Two electrons and a fixed charge of −2 in a trap, lowest ¹Pᵉ state: a lower bound from the local energy, built term by term

Electrons 1 and 2 move around a fixed centre of charge −2. Their distances from it are a and b, and from each other u, and ∇ acts on the coordinates of both. A harmonic trap of frequency 0.06 pulls both towards the centre. E is the lowest level with orbital angular momentum 1 and even parity whose spatial wave function is symmetric in 1 and 2. In atomic units
  H = −∇²/2 + V, with V = 2/a + 2/b + 1/u + 9a²/5000 + 9b²/5000.
A large variational calculation gives E ≈ 1.046708 (computed). The task is to prove a lower bound without a basis set.

Use Hylleraas's coordinates s = a + b, t = a − b and u. Let p = ab, and let c = (a² + b² − u²)/(2ab) be the cosine of the angle at the centre. So V = 1/u + 2s/p + 9s²/10000 + 9t²/10000, and the configurations are |t| ≤ u ≤ s. The Cartesian coordinates x₁, y₁, x₂, y₂ are measured from the centre. The lowest state with angular momentum 0 about the z axis is unique and has no nodes beyond those that its symmetry forces, so it is χ times a function of s, t and u that is even in t, where χ = (x₁y₂ − y₁x₂)st. As ∇²χ = 0, ∇²(χf) = χΔf, where Δf = ∇²f + 2∇χ·∇f/χ. Then
  |∇s|² = 2, |∇t|² = 2, |∇u|² = 2, ∇s·∇t = 0, ∇s·∇u = s(1 − c)/u, ∇t·∇u = t(1 + c)/u, Δs = 4/s + 4s/p, Δt = 4/t − 4t/p, Δu = 12/u.

The local energy of φ = χ exp(−S) is
  W = Hφ/φ = V + ΔS/2 − |∇S|²/2.
For any state ψ of this form, integration by parts gives ⟨ψ|H − W|ψ⟩ = ∫|∇ψ − ψ∇φ/φ|²/2 ≥ 0, so E ≥ inf W (Barta's inequality). Here S must be finite inside the region. It may have cusps, but no kink across a surface, which would add a delta function to W. W is concave in the coefficients of S, so optimizing them is a convex problem with one constraint for each configuration, and only a few constraints are active. Adding a multiple of f to S changes W at the rate Δf/2 − ∇S·∇f. It can raise the best bound by at most its coefficient times the sum of these rates, weighted by the active constraints' Lagrange multipliers. Limits are for ε → 0⁺. Where W diverges, the constraint is that its leading coefficient is not negative, and the rates are those of that coefficient. The rates use the printed coefficients. Multipliers and optimized values are only computed. The multipliers add up to 1, apart from those where W diverges, and negligible ones are left out. “Proved” means that W ≥ the bound, with its denominators cleared, was verified rigorously for all configurations by Bernstein subdivision. Proved bounds are rounded down, and the gaps and their percentages come from the bounds and E as printed.

Start with S = αs + βu + γ(a² + b²), for which
  W = 2α/s + (6β + 1)/u + 10γ − β² + 2γa/s + 2γa/t + 2γb/s − 2γb/t + 2(α + 1)s/p + 9s²/10000 + 9t²/10000 − (α + γa + γb)² − (γa − γb)² − βs(1 − c)(α + γa + γb)/u − βt(1 + c)(γa − γb)/u.
With γ = 0.03, β = −0.07 and α = −0.24, E ≥ 1 is proved, which leaves a gap of 0.047 to the computed E.
At the optimum, the active constraints are:
  (1) s = 18.8, t = 0, u = 15.4 (110° apart as seen from the centre): multiplier 1
  (2) s = 1/ε, t = 0, u = 1/ε (both far away, in line on opposite sides of the centre): ε²W → 0.0009 − γ², multiplier 67

Each new term comes from a scan of simple ones, with constants sized from the variational wave function. Every candidate in turn is added, with all the coefficients roughly optimized, and one is picked by how much of the gap it closes, with a penalty for a long Δf. The other candidates shown are sampled afterwards, favouring those that gain, but leaving out any that beat it or nearly tie. Pairs of the candidates shown are tried too, though some may be skipped. A pair is kept only if it looks clearly better than those tried that include the term picked and have no tiny coefficient. The search also tries dropping a term that it added earlier, or changing any constant in it. These tries are reported only when they are adopted.

Round 1. About 80 candidates are tried for a term δf, including these:
  f = u³/(50 + s)³, Δf = 48u/(50 + s)³ − 18su(1 − c)/(50 + s)⁴ − 12u³/(s(50 + s)⁴) − 12su³/(p(50 + s)⁴) + 24u³/(50 + s)⁵.
  f = ln(1000 + s² + t²), Δf = 16(3500 + 3s² + 3t²)/(1000 + s² + t²)².
  f = ln(300 + a²) + ln(300 + b²), Δf = 10/(300 + a²) + 4a/(s(300 + a²)) + 4a/(t(300 + a²)) − 4a²/(300 + a²)² + 10/(300 + b²) + 4b/(s(300 + b²)) − 4b/(t(300 + b²)) − 4b²/(300 + b²)².
  f = u³/s, Δf = 6u(7 + c)/s − 4u³/(sp).
With all the coefficients optimized again:
  f | rates at (1), (2) | weighted sum | best δ | bound
  u³/(50 + s)³ | 0.00015, 0 | 0.00015 | 8.1 | 1.002
  ln(1000 + s² + t²) | 0.0051, 0 | 0.0051 | 7.8 | 1.038
  ln(300 + a²) + ln(300 + b²) | 0.0055, 0 | 0.0055 | 6.6 | 1.034
  u³/s | 2.7, −0.12 | −5.3 | no gain (meaning under about 1% of what is left to gain)
Keep ln(1000 + s² + t²), so that S = αs + βu + γ(a² + b²) + δ ln(1000 + s² + t²).
With δ = 7.7, γ = 0.03, β = −0.09 and α = −0.47, E ≥ 1.0374 is proved, which leaves a gap of 0.0093.
At the optimum, the active constraints are:
  (1) s = 20.3, t = 6.3, u = 15.7 (96° apart as seen from the centre): multiplier 0.89
  (2) s = 16.9, t = 0.4, u = 13.6 (107° apart as seen from the centre): multiplier 0.11
  (3) s = 1/ε, t = 0, u = 1/ε (both far away, in line on opposite sides of the centre): ε²W → 0.0009 − γ², multiplier 8.1

Round 2. About 80 candidates are tried for a term ηf, including these:
  f = ln(3 + a) + ln(3 + b), Δf = 4/(a(3 + a)) + 2/(s(3 + a)) + 2/(t(3 + a)) − 1/(3 + a)² + 4/(b(3 + b)) + 2/(s(3 + b)) − 2/(t(3 + b)) − 1/(3 + b)².
  f = t²/(50 + u), Δf = 12/(50 + u) − 8t²/(p(50 + u)) − 4t²(4 + c)/(u(50 + u)²) + 4t²/(50 + u)³.
  f = ln(300 + a²) + ln(300 + b²).
  f = u²/s, Δf = 4(6 + c)/s − 4u²/(sp).
  f = u²/(50 + s)³, Δf = 28/(50 + s)³ − 12s(1 − c)/(50 + s)⁴ − 12u²/(s(50 + s)⁴) − 12su²/(p(50 + s)⁴) + 24u²/(50 + s)⁵.
  f = u²/(s + u), Δf = 4(7s³ − 5s²u − 5st² + t²u)/(s(s + u)(s² − t²)).
  f = u²/(50 + s), Δf = 28/(50 + s) − 4s(1 − c)/(50 + s)² − 4u²/(s(50 + s)²) − 4su²/(p(50 + s)²) + 4u²/(50 + s)³.
The rates are left out, because not all their weighted sums are reliable.
With all the coefficients optimized again:
  f | best η | bound
  ln(3 + a) + ln(3 + b) | −1.8 | 1.0408
  t²/(50 + u) | −0.14 | 1.0385
  ln(300 + a²) + ln(300 + b²) | 2.6 | 1.0397
  u²/s | 0.0067 | 1.0378
  u²/(50 + s)³ | 100 | 1.0378
  u²/(s + u) | 0.043 | 1.0379
  u²/(50 + s) | 0.024 | 1.0380
Keep ln(3 + a) + ln(3 + b), so that S = αs + βu + γ(a² + b²) + δ ln(1000 + s² + t²) + η(ln(3 + a) + ln(3 + b)).
With η = −1.8, δ = 3.5, γ = 0.03, β = −0.076 and α = −0.213, E ≥ 1.0406 is proved, which leaves a gap of 0.0061.
At the optimum, the active constraints are:
  (1) s = 18.8, t = 7.1, u = 18.8 (in line on opposite sides of the centre): multiplier 0.53
  (2) s = 23, t = 0.7, u = 13.2 (70° apart as seen from the centre): multiplier 0.37
  (3) s = 15, t = 0, u = 15 (in line on opposite sides of the centre): multiplier 0.1
  (4) s = 1/ε, t = 0, u = 1/ε (both far away, in line on opposite sides of the centre): ε²W → 0.0009 − γ², multiplier 4.3

Round 3. About 70 candidates are tried for a term ζf, including these:
  f = u²/(5 + s), Δf = 28/(5 + s) − 4s(1 − c)/(5 + s)² − 4u²/(s(5 + s)²) − 4su²/(p(5 + s)²) + 4u²/(5 + s)³.
  f = u²/(5 + s)², Δf = 28/(5 + s)² − 8s(1 − c)/(5 + s)³ − 8u²/(s(5 + s)³) − 8su²/(p(5 + s)³) + 12u²/(5 + s)⁴.
  f = u²/(50 + s).
  f = t²/(10 + s + u), Δf = 12/(10 + s + u) − 8t²/(p(10 + s + u)) − 4t²/(s(10 + s + u)²) − 4t²(4 + c)/(u(10 + s + u)²) − 4st²/(p(10 + s + u)²) + 4st²(1 − c)/(u(10 + s + u)³) + 8t²/(10 + s + u)³.
With all the coefficients optimized again:
  f | rates at (1), (2), (3), (4) | weighted sum | best ζ | bound
  u²/(5 + s) | −0.27, 0.21, 0.090, 0 | −0.056 | −0.018 | 1.0412
  u²/(5 + s)² | −0.017, 0.010, −0.012, 0 | −0.0065 | −0.28 | 1.0420
  u²/(50 + s) | −0.054, 0.064, 0.11, 0 | 0.0061 | 0.039 | 1.0409
  t²/(10 + s + u) | −0.103, 0.128, 0.15, 0 | 0.0078 | 0.047 | 1.0409
Keep u²/(5 + s)², so that S = αs + βu + γ(a² + b²) + δ ln(1000 + s² + t²) + η(ln(3 + a) + ln(3 + b)) + ζu²/(5 + s)².
With ζ = −0.3, η = −1.98, δ = 3.2, γ = 0.03, β = −0.062 and α = −0.201, E ≥ 1.0418 is proved, which leaves a gap of 0.0049.
At the optimum, the active constraints are:
  (1) s = 20.7, t = 5, u = 15.7 (96° apart as seen from the centre): multiplier 0.8497
  (2) s = 20.3, t = 9.7, u = 20.3 (in line on opposite sides of the centre): multiplier 0.08
  (3) s = 11, t = 0, u = 11 (in line on opposite sides of the centre): multiplier 0.07
  (4) s = 0.5, t = 0, u = 0.5 (in line on opposite sides of the centre): multiplier 0.0003
  (5) s = 1/ε, t = 0, u = 1/ε (both far away, in line on opposite sides of the centre): ε²W → 0.0009 − γ², multiplier 4.2

Round 4. About 70 candidates are tried for a term κf, including these:
  f = ln(1 + s − u), Δf = 4/(s(1 + s − u)) − 12/(u(1 + s − u)) + 4s/(p(1 + s − u)) − 4/(1 + s − u)² + 2s(1 − c)/(u(1 + s − u)²).
  f = t²/u, Δf = −4t²(3 + c)/u³ + 12/u − 8t²/(up).
  f = u²/(50 + u), Δf = 28/(50 + u) − 20u/(50 + u)² + 4u²/(50 + u)³.
  f = ln(100 + u²), Δf = 28/(100 + u²) − 8u²/(100 + u²)².
With all the coefficients optimized again:
  f | rates at (1), (2), (3), (4), (5) | weighted sum | best κ | bound
  ln(1 + s − u) | −0.026, 0.31, 0.36, 8, 0 | 0.030 | 0.0099 | 1.0421
  t²/u | 0.084, −0.62, 0.55, 12, 0 | 0.064 | 0.024 | 1.0422
  u²/(50 + u) | −0.0047, −0.091, 0.27, 0.31, 0 | 0.0077 | 0.046 | 1.0423
  ln(100 + u²) | −0.0072, −0.019, 0.076, 0.16, 0 | −0.0023 | −0.42 | 1.0424
Keep ln(100 + u²), so that S = αs + βu + γ(a² + b²) + δ ln(1000 + s² + t²) + η(ln(3 + a) + ln(3 + b)) + ζu²/(5 + s)² + κ ln(100 + u²).
With κ = −0.4, ζ = −0.5, η = −2, δ = 3.4, γ = 0.0296, β = −0.015 and α = −0.203, E ≥ 1.0422 is proved, which leaves a gap of 0.0045.
At the optimum, the active constraints are:
  (1) s = 19.9, t = 1.5, u = 14.5 (93° apart as seen from the centre): multiplier 0.44
  (2) s = 20.2, t = 2.7, u = 14.8 (93° apart as seen from the centre): multiplier 0.27
  (3) s = 22.3, t = 10.6, u = 22.3 (in line on opposite sides of the centre): multiplier 0.24
  (4) s = 8.3, t = 0, u = 8.3 (in line on opposite sides of the centre): multiplier 0.05

Round 5. About 60 candidates are tried for a term νf, including these:
  f = u², Δf = 28.
  f = su, Δf = 2s(7 − c)/u + 4u/s + 4su/p.
  f = t²/(5 + s)², Δf = 12/(5 + s)² − 8t²/(p(5 + s)²) − 8t²/(s(5 + s)³) − 8st²/(p(5 + s)³) + 12t²/(5 + s)⁴.
  f = ln(100 + t²), Δf = 12/(100 + t²) − 8t²/(p(100 + t²)) − 8t²/(100 + t²)².
  f = t²u/(50 + s)³, Δf = 4t²(4 + c)/(u(50 + s)³) + 12u/(50 + s)³ − 8t²u/(p(50 + s)³) + 6st²(c − 1)/(u(50 + s)⁴) − 12t²u/(s(50 + s)⁴) − 12st²u/(p(50 + s)⁴) + 24t²u/(50 + s)⁵.
  f = ln(20 + u), Δf = 12/(u(20 + u)) − 2/(20 + u)².
  f = t²/u.
With all the coefficients optimized again:
  f | rates at (1), (2), (3), (4) | weighted sum | best ν | bound
  u² | 3.86, 2.91, −16.0, 22.5 | −0.23 | −0.0028 | 1.0428
  su | 1.7, 0.71, −9.7, 27 | −0.038 | no gain
  t²/(5 + s)² | 0.0090, 0.0074, −0.020, 0.034 | 0.0029 | 0.57 | 1.0432
  ln(100 + t²) | 0.054, 0.040, −0.088, 0.06 | 0.016 | 0.14 | 1.0434
  t²u/(50 + s)³ | 0.00024, 0.00020, −0.0011, 0.00025 | −0.000092 | −5.4 | 1.0425
  ln(20 + u) | 0.0010, 0.000058, −0.010, 0.042 | 0.00016 | 4.3 | 1.0427
  t²/u | 0.38, 0.31, −0.63, 0.72 | 0.14 | 0.026 | 1.0448
Keep t²/u, so that S = αs + βu + γ(a² + b²) + δ ln(1000 + s² + t²) + η(ln(3 + a) + ln(3 + b)) + ζu²/(5 + s)² + κ ln(100 + u²) + νt²/u.
With ν = 0.026, κ = −1, ζ = −0.26, η = −2.54, δ = −0.06, γ = 0.02996, β = 0.025 and α = −0.062, E ≥ 1.04474 is proved, which leaves a gap of 0.0020.

In all, S = −0.062s + 0.025u + 0.02996(a² + b²) − 0.06 ln(1000 + s² + t²) − 2.54(ln(3 + a) + ln(3 + b)) − 0.26u²/(5 + s)² − ln(100 + u²) + 0.026t²/u
gives E ≥ 1.04474. The gap is 4.2% of the first one. Optimized, all the terms give 1.04484, and leaving out one that was added earlier would give:
  without ln(1000 + s² + t²): 1.04483
  without ln(3 + a) + ln(3 + b): 1.0386
  without u²/(5 + s)²: 1.0439
  without ln(100 + u²): 1.0422